A quantum Hall bilayer at total filling 1 of a Landau level that is 75% n = 1 and 25% n = 0, with bare Coulomb repulsion

Spin-polarized electrons, half in each of two infinite planes, are confined to a Landau level that is 75% n = 1 and 25% n = 0, at total filling ν = 1, with no tunnelling. Lengths are in magnetic lengths ℓ, and energies in e²/ℓ. The pair potential is v(r) = 1/r, with transform v̂(k) = 2π/k. The level's form factor is F = 1 − (3/8)x, with x = k². Between the layers it is v_o = v(√(r² + d²)), for separations d = 0.3, 0.6 and 2. We bound ε, the least interaction energy per particle less the uniform mean field, in this projected model.

Bounds are rounded outwards: lower ones and their terms down, and upper ones (the trial states' energies) up. Gaps and percentages come from the printed numbers.

A particle has on average aₘ ≥ 0 partners of relative angular momentum m in its own layer, and bₘ ≥ 0 in the other. The guiding centres Rⱼ have three nonnegative structure factors s = ⟨|Σⱼσⱼ exp(ik·Rⱼ)|²⟩/N, averaged over angles. In s₊, σ = 1 and the mean density's peak is removed; in s₋, σ = ±1 by layer; and in sₓ, σ flips the layer. With [f] = ∫s f exp(−x/2) dx, x = k² and Laguerre's Lₘ(x),

aₘ = 1 − 2(−1)ᵐ + ([Lₘ]₊ + [Lₘ]₋)/2, bₘ = 1 + ([Lₘ]₊ − [Lₘ]₋)/2, [Lₘ]ₓ = (−1)ᵐ(2 − bₘ).

The last relation holds because swapping a pair's labels is, by the statistics, swapping its positions. Likewise aₘ = 0 for even m. With U_± = F²(v̂ ± v̂_o)/(8π), ε = ε₀ + ([U₊]₊ + [U₋]₋)/2, where ε₀ = −½∫(U₊ + U₋) exp(−x/2) dx = −0.42104, rounded down. Since s ≥ 0, any W ≤ U has [W] ≤ [U], and any Y ≥ 0 has [Y] ≥ 0. A certificate is a W whose moment the constraints bound from below. Interval arithmetic proves each inequality for all x > 0.

d = 0.3.
W₊ = 0.01045L₀ − 0.0031L₁ + 0.0264L₂ + 0.00075L₃ − 0.0017L₄ = 0.0328 − 0.04515x + 0.01845x²/2 + 0.00605x³/6 − 0.0017x⁴/24 ≤ U₊
W₋ = 0.01435L₀ + 0.0031L₁ + 0.0113L₂ − 0.00075L₃ − 0.0008L₄ = 0.0272 − 0.02025x + 0.00425x²/2 + 0.00395x³/6 − 0.0008x⁴/24 ≤ U₋
Y = 0.0039L₀ − 0.0062L₁ + 0.0002L₂ + 0.0015L₃ + 0.0009L₄ = 0.0003 − 0.0023x + 0.0101x²/2 − 0.0051x³/6 + 0.0009x⁴/24 ≥ 0

x | 0.2 | 0.5 | 1 | 2 | 3.4 | 8.6 | 11.2 | 15
U₊ | 0.8966 | 0.4222 | 0.1700 | 0.0183 | 0.0162 | 0.5971 | 1.045 | 1.813
W₊ | 0.0241 | 0.0127 | −0.0022 | −0.0137 | 0.0161 | 0.5807 | 0.9864 | 1.248
U₋ | 0.0601 | 0.0446 | 0.0253 | 0.0038 | 0.0044 | 0.2469 | 0.4847 | 0.9487
W₋ | 0.0232 | 0.0177 | 0.0097 | −0.0001 | 0.0043 | 0.2466 | 0.4674 | 0.7360
Y | 0.00004 | 0.0003 | 0.0022 | 0.0097 | 0.0225 | 0.0185 | 0.0039 | 0.1317

So [W₊]₊ + [W₋]₋ − [Y]ₓ = 0.1006 − 0.0656ν + 0.0153b₂, and ε ≥ −0.42104 + 0.01750 = −0.40354.

d = 0.6.
W₊ = 0.01125L₀ − 0.00185L₁ + 0.02225L₂ + 0.00045L₃ − 0.00175L₄ = 0.03035 − 0.037x + 0.0131x²/2 + 0.00655x³/6 − 0.00175x⁴/24 ≤ U₊
W₋ = 0.01355L₀ + 0.00185L₁ + 0.01585L₂ − 0.00045L₃ − 0.00115L₄ + 0.0001L₅ = 0.02975 − 0.0281x + 0.0086x²/2 + 0.00405x³/6 − 0.00065x⁴/24 − 0.0001x⁵/120 ≤ U₋
Y = 0.0023L₀ − 0.0037L₁ + 0.0002L₂ + 0.0009L₃ + 0.0006L₄ − 0.0001L₅ = 0.0002 − 0.0013x + 0.0055x²/2 − 0.0023x³/6 + 0.0001x⁴/24 + 0.0001x⁵/120 ≥ 0

x | 0.3 | 0.5 | 1 | 2 | 3.3 | 3.8 | 8.4 | 9
U₊ | 0.6183 | 0.3861 | 0.1513 | 0.0158 | 0.0104 | 0.0304 | 0.4688 | 0.5478
W₊ | 0.0199 | 0.0136 | 0.0009 | −0.0099 | 0.0102 | 0.0290 | 0.4657 | 0.5453
U₋ | 0.1007 | 0.0807 | 0.0441 | 0.0063 | 0.0052 | 0.0160 | 0.3287 | 0.3924
W₋ | 0.0217 | 0.0169 | 0.0066 | −0.0043 | 0.0046 | 0.0158 | 0.3275 | 0.3903
Y | 0.00005 | 0.0002 | 0.0013 | 0.0056 | 0.0129 | 0.0155 | 0.0117 | 0.0083

So [W₊]₊ + [W₋]₋ − [Y]ₓ = 0.1078 − 0.0607ν + 0.0066b₂ + 0.0001a₅, and ε ≥ −0.42104 + 0.02355 = −0.39749.

d = 2.
W₊ = 0.0127L₀ − 0.0002L₁ + 0.01885L₂ + 0.00005L₃ − 0.0018L₄ + 0.0001L₅ = 0.0297 − 0.03095x + 0.0092x²/2 + 0.00615x³/6 − 0.0013x⁴/24 − 0.0001x⁵/120 ≤ U₊
W₋ = 0.013L₀ + 0.0002L₁ + 0.01885L₂ − 0.00005L₃ − 0.0017L₄ + 0.0001L₅ = 0.0304 − 0.03145x + 0.0095x²/2 + 0.00585x³/6 − 0.0012x⁴/24 − 0.0001x⁵/120 ≤ U₋
Y = 0.0003L₀ − 0.0004L₁ + 0.0002L₂ + 0.0001L₃ + 0.0001L₄ − 0.0001L₅ = 0.0002 − 0.0002x + 0.0001x²/2 + 0.0005x³/6 − 0.0004x⁴/24 + 0.0001x⁵/120 ≥ 0

x | 0.5 | 0.9 | 2 | 3.4 | 3.5 | 8.5 | 10.4 | 15
U₊ | 0.2901 | 0.1330 | 0.0117 | 0.0105 | 0.0134 | 0.4115 | 0.6530 | 1.381
W₊ | 0.0155 | 0.0063 | −0.0065 | 0.0103 | 0.0131 | 0.4087 | 0.6233 | 0.6848
U₋ | 0.1767 | 0.0983 | 0.0104 | 0.0100 | 0.0127 | 0.4091 | 0.6509 | 1.380
W₋ | 0.0160 | 0.0066 | −0.0065 | 0.0096 | 0.0124 | 0.4071 | 0.6275 | 0.7540
Y | 0.0001 | 0.0001 | 0.0004 | 0.0015 | 0.0016 | 0.0033 | 0.0037 | 0.0788

So [W₊]₊ + [W₋]₋ − [Y]ₓ = 0.1174 − 0.0594ν + 0.0002b₂ + 0.0002a₅ + 0.0001b₅, and ε ≥ −0.4211 + 0.0290 = −0.3921.

Upper bounds come from Hartree–Fock states. In a coherent one every electron is in the layers' even superposition, and in a staggered one each layer has its own shifted copy of the pattern.

State | d = 0.3 | d = 0.6 | d = 2
coherent uniform occupation | −0.3837 | −0.3588 | −0.300
staggered stripes | −0.3481 (period 12.7) | −0.3396 (period 5) | −0.337 (period 4.4)
staggered triangular Wigner crystal | −0.3455 | −0.3452 | −0.344
staggered square Wigner crystal | −0.3455 | −0.3456 | −0.345
staggered square crystal of 2-particle bubbles | −0.3457 | −0.3434 | −0.339

Optimized lower bounds follow, first from the pair constraints up to a given m, and last with one group of them left out.

Constraints | d = 0.3 | d = 0.6 | d = 2 | Time
s ≥ 0 alone | −0.4211 | −0.4211 | −0.422 | –
m ≤ 1 | −0.4211 | −0.4211 | −0.422 | 0.07 s
m ≤ 3 | −0.4076 | −0.4014 | −0.396 | 0.1 s
m ≤ 5 | −0.4035 | −0.3970 | −0.391 | 0.1 s
m ≤ 7 | −0.4029 | −0.3964 | −0.391 | 0.2 s
m ≤ 11 | −0.4027 | −0.3963 | −0.391 | 0.3 s
m ≤ 15 | −0.4026 | −0.3962 | −0.391 | 0.5 s
m ≤ 19 | −0.4025 | −0.3961 | −0.391 | 0.6 s
m ≤ 19 without the statistics' zeros | −0.4040 | −0.3979 | −0.394 | –
m ≤ 18 without aₘ ≥ 0 | −0.4025 | −0.3962 | −0.391 | –
m ≤ 19 without bₘ ≥ 0 | −0.4048 | −0.3970 | −0.391 | –
m ≤ 19 without sₓ ≥ 0 | −0.4052 | −0.3976 | −0.391 | –

With gaps relative to the best trial energy:
At d = 0.3, −0.4025 ≤ ε ≤ −0.3837 (4.9%).
At d = 0.6, −0.3961 ≤ ε ≤ −0.3588 (10%).
At d = 2, −0.391 ≤ ε ≤ −0.345 (13%), so the coherent uniform state (Halperin's 111) isn't the ground state.

The first amplitudes at the relaxations' optima are uncertified, and 0 means under 0.0005.

m | 0 | 1 | 2 | 3 | 4 | 5 | 6 | 7
pseudopotential Vₘ in a layer | 0.647 | 0.469 | 0.409 | 0.304 | 0.258 | 0.228 | 0.207 | 0.191
d = 0.3, Vₘ across | 0.575 | 0.439 | 0.374 | 0.299 | 0.256 | 0.227 | 0.207 | 0.191
d = 0.3, aₘ | 0 | 0.27 | 0 | 4.09 | 0 | 2.39 | 0 | 0.50
d = 0.3, bₘ | 0.44 | 2.68 | 0 | 0.60 | 0.71 | 1.44 | 0.58 | 0.90
d = 0.6, Vₘ across | 0.515 | 0.409 | 0.347 | 0.290 | 0.251 | 0.225 | 0.205 | 0.190
d = 0.6, aₘ | 0 | 0.21 | 0 | 4.37 | 0 | 2.12 | 0 | 0
d = 0.6, bₘ | 0.57 | 2.47 | 0 | 0.26 | 0.94 | 1.77 | 1.15 | 0.85
d = 2, Vₘ across | 0.335 | 0.294 | 0.262 | 0.237 | 0.217 | 0.200 | 0.187 | 0.175
d = 2, aₘ | 0 | 0.29 | 0 | 3.91 | 0 | 2.88 | 0 | 0
d = 2, bₘ | 0.46 | 2.61 | 0.04 | 0.69 | 0.73 | 0.98 | 0.77 | 1.37